Handy–Bessis bounds for the potential 0.5/r + r³ (three dimensions, ℓ = 0)

A particle in three dimensions has H = p² + V(r), with V = 0.5/r + r³ and ħ = 2m = 1. Its angular momentum is ℓ = 0. Bound the lowest level of this sector, E₀.

Bounds, including derived ones, are rounded outwards (lower ones down, upper ones up). Widths and widening factors come from the printed numbers.

The reduced radial function u obeys −u″ + Uu = Eu, with U = V, and vanishes at the origin like r. The lowest state has no node, so μₜ = ∫rᵗ Gu dr, with G = r, are the moments of a positive measure. For a test function Gh, (H − E)Gh = GR with
  R = −h″ − 2r⁻¹h′ + (r³ + 0.5r⁻¹ − E)h.
At E = E₀, ∫GRu dr = 0. Taking h = rᵗ gives
  μₜ₊₃ − Eμₜ + 0.5μₜ₋₁ − t(t + 1)μₜ₋₂ = 0
With μ₀ = 1, in terms of E, μ₁, μ₋₁ and μ₂,
  μ₃ = E − 0.5μ₋₁
  μ₄ = −0.5 + Eμ₁ + 2μ₋₁
  μ₅ = 6 − 0.5μ₁ + Eμ₂
  μ₆ = E² + 12μ₁ − 0.5Eμ₋₁ − 0.5μ₂

Their Hankel matrix must be positive, also when weighted by r⁻¹. For instance,
  μ₁μ₃ − μ₂² = Eμ₁ − 0.5μ₁μ₋₁ − μ₂² ≥ 0
  μ₂μ₄ − μ₃² = −E² − 0.5μ₂ + Eμ₋₁ + Eμ₁μ₂ + 2μ₂μ₋₁ − 0.25μ₋₁² ≥ 0
Where that fails, some h has R > 0, which the integral above forbids at E₀. At E = 3,
  h = r³ − 20r + 36
  h′ = 3r² − 20
  h″ = 6r
  R = r⁶ − 20r⁴ + 33r³ + 0.5r² + 48r − 118 + 58r⁻¹
R is positive for r > 0, with minimum 1.5 at r ≈ 0.884. As h > 0 too, the local energy E + R/h exceeds E, and E₀ > 3 (Barta).
At E = 4.5,
  h = r⁵ + 30r⁴ − 240r³ + 550r² − 290r − 220
  h′ = 5r⁴ + 120r³ − 720r² + 1100r − 290
  h″ = 20r³ + 360r² − 1440r + 1100
  R = r⁸ + 30r⁷ − 240r⁶ + 545.5r⁵ − 424.5r⁴ + 845r³ − 3195r² + 4460r − 2455 + 470r⁻¹
R is positive for r > 0, with minimum 7.9 at r ≈ 1.43. Here h changes sign at r ≈ 2.14. Kept only where h < 0, so that hR < 0, the test function is a trial state of energy below E, so E₀ < 4.5.
The table has the best bounds found as more moments are used, each with an exactly checked h. Diagonalization guides the search for E. The interval's width is relative to the first excitation energy in this sector, E₁ − E₀ ≈ 6.04.

moments up to | matrix size | E₀ | width | seconds
r⁴ | 3 | ≥ 1.0 | — | 0.01
r⁶ | 4 | ≥ 3.3 | — | 0.02
r⁸ | 5 | [3.68, 4.38] | 0.12 | 0.02
r¹⁰ | 6 | [4.02, 4.16] | 0.023 | 0.03
r¹² | 7 | [4.075, 4.103] | 0.0046 | 0.03
r¹⁴ | 8 | [4.077, 4.0839] | 0.0011 | 0.04
r¹⁶ | 9 | [4.08276, 4.0839] | 1.9×10⁻⁴ | 0.05
r²⁰ | 11 | [4.082947, 4.082975] | 4.6×10⁻⁶ | 0.07
r²⁴ | 13 | [4.08295670, 4.08295733] | 1.0×10⁻⁷ | 0.1

With moments up to r¹⁰: leaving out the matrix weighted by r⁻¹ widens the interval to [3.97, 4.16], by a factor of 1.4. Any positive factor may multiply both the measure and the test function, which changes the recursion. With moments up to r¹⁰, and factors scaled to the diagonalized state's size:

factor | E₀ | width
exp(−0.6r) | [4.060, 4.21] | 0.025
exp(−1.5r) | [4.01, 4.114] | 0.017
exp(−4r) | [3.99, 4.123] | 0.022
exp(−0.3r²) | [4.0790, 4.102] | 0.0038
exp(−0.7r²) | [4.0824, 4.0847] | 3.8×10⁻⁴
exp(−2r²) | [−442.5, 4.45] | 74

With the factor exp(−0.7r²),
  R = −h″ + (2.8r − 2r⁻¹)h′ + (r³ − 1.96r² + 4.2 + 0.5r⁻¹ − E)h
  μₜ₊₃ − 1.96μₜ₊₂ + [1.4(2t + 3) − E]μₜ + 0.5μₜ₋₁ − t(t + 1)μₜ₋₂ = 0
At E = 4.07,
  h = r⁵ − 5.7r⁴ + 6r³ + 0.6r² + 13r + 52.5
  h′ = 5r⁴ − 22.8r³ + 18r² + 1.2r + 13
  h″ = 20r³ − 68.4r² + 36r + 1.2
  R = r⁸ − 7.66r⁷ + 17.172r⁶ + 2.97r⁵ − 52.257r⁴ + 45.35r³ + 17.538r² − 33.61r + 9.725 + 0.25r⁻¹
R is positive for r > 0, with minimum 0.092 at r ≈ 0.666. Also h > 0, so E₀ > 4.07.
At E = 4.18,
  h = r³ − 1.6r² − 2.3r − 9
  h′ = 3r² − 3.2r − 2.3
  h″ = 6r − 3.2
  R = r⁶ − 3.56r⁵ + 0.836r⁴ + 3.928r³ + 9.148r² − 19.286r + 8.27 + 0.1r⁻¹
R is positive for r > 0, with minimum 0.25 at r ≈ 0.846. Here h changes sign at r ≈ 3.20, so E₀ < 4.18.

moments up to | E₀ with this factor | width | seconds
r⁴ | ≥ 3.84 | — | 0.01
r⁶ | [3.87, 4.15] | 0.046 | 0.02
r⁸ | [4.074, 4.102] | 0.0046 | 0.02
r¹⁰ | [4.0824, 4.0847] | 3.8×10⁻⁴ | 0.03
r¹² | [4.08282, 4.082983] | 2.7×10⁻⁵ | 0.04
r¹⁴ | [4.0829558, 4.082971] | 2.5×10⁻⁶ | 0.05
r¹⁶ | [4.0829560, 4.08295721] | 2.0×10⁻⁷ | 0.05

Together, these bounds put E₀ in [4.08295670, 4.08295721]. E₀ is concave in the coefficient of r³ in V, with slope ⟨r³⟩. The same method gives E₀ ≥ 3.9270383 at 0.9 and E₀ ≥ 4.2295225 at 1.1. The chords to E₀ ≤ 4.08295721 at 1 put ⟨r³⟩ in [1.465, 1.560], and diagonalization gives 1.510.

Let E* be the lowest level for ℓ = 1. With test functions r² exp(−0.7r²) h,
  R = −h″ + (2.8r − 4r⁻¹)h′ + (r³ − 1.96r² + 7 + 0.5r⁻¹ − E)h
  μₜ₊₃ − 1.96μₜ₊₂ + [1.4(2t + 5) − E]μₜ + 0.5μₜ₋₁ − t(t + 3)μₜ₋₂ = 0
  μ₃ = −7 + E − 0.5μ₋₁ + 1.96μ₂
  μ₄ = (−17775 + 2450E − 12250μ₁ + 1250Eμ₁ + 3775μ₋₁ + 4802μ₂)/1250
  μ₅ = (−558475 + 120050E − 615875μ₁ + 61250Eμ₁ + 184975μ₋₁ − 158452μ₂ + 31250Eμ₂)/31250
At E = 6.2,
  h = r + 100
  h′ = 1
  h″ = 0
  R = r⁴ + 98.04r³ − 196r² + 3.6r + 80.5 + 46r⁻¹
R is positive for r > 0, with minimum 6.7 at r ≈ 1.36. Also h > 0, so E* > 6.2.
At E = 6.69,
  h = r³ − r² − 2.5r − 12.4
  h′ = 3r² − 2r − 2.5
  h″ = 6r − 2
  R = r⁶ − 2.96r⁵ − 0.54r⁴ + 1.21r³ + 18.894r² − 26.275r + 4.906 + 3.8r⁻¹
R is positive for r > 0, with minimum 0.031 at r ≈ 0.979. Here h changes sign at r ≈ 3.10, so E* < 6.69.
Moments up to r¹⁶ put E* in [6.6400010, 6.64000244], and E* − E₀ in [2.55704379, 2.55704574].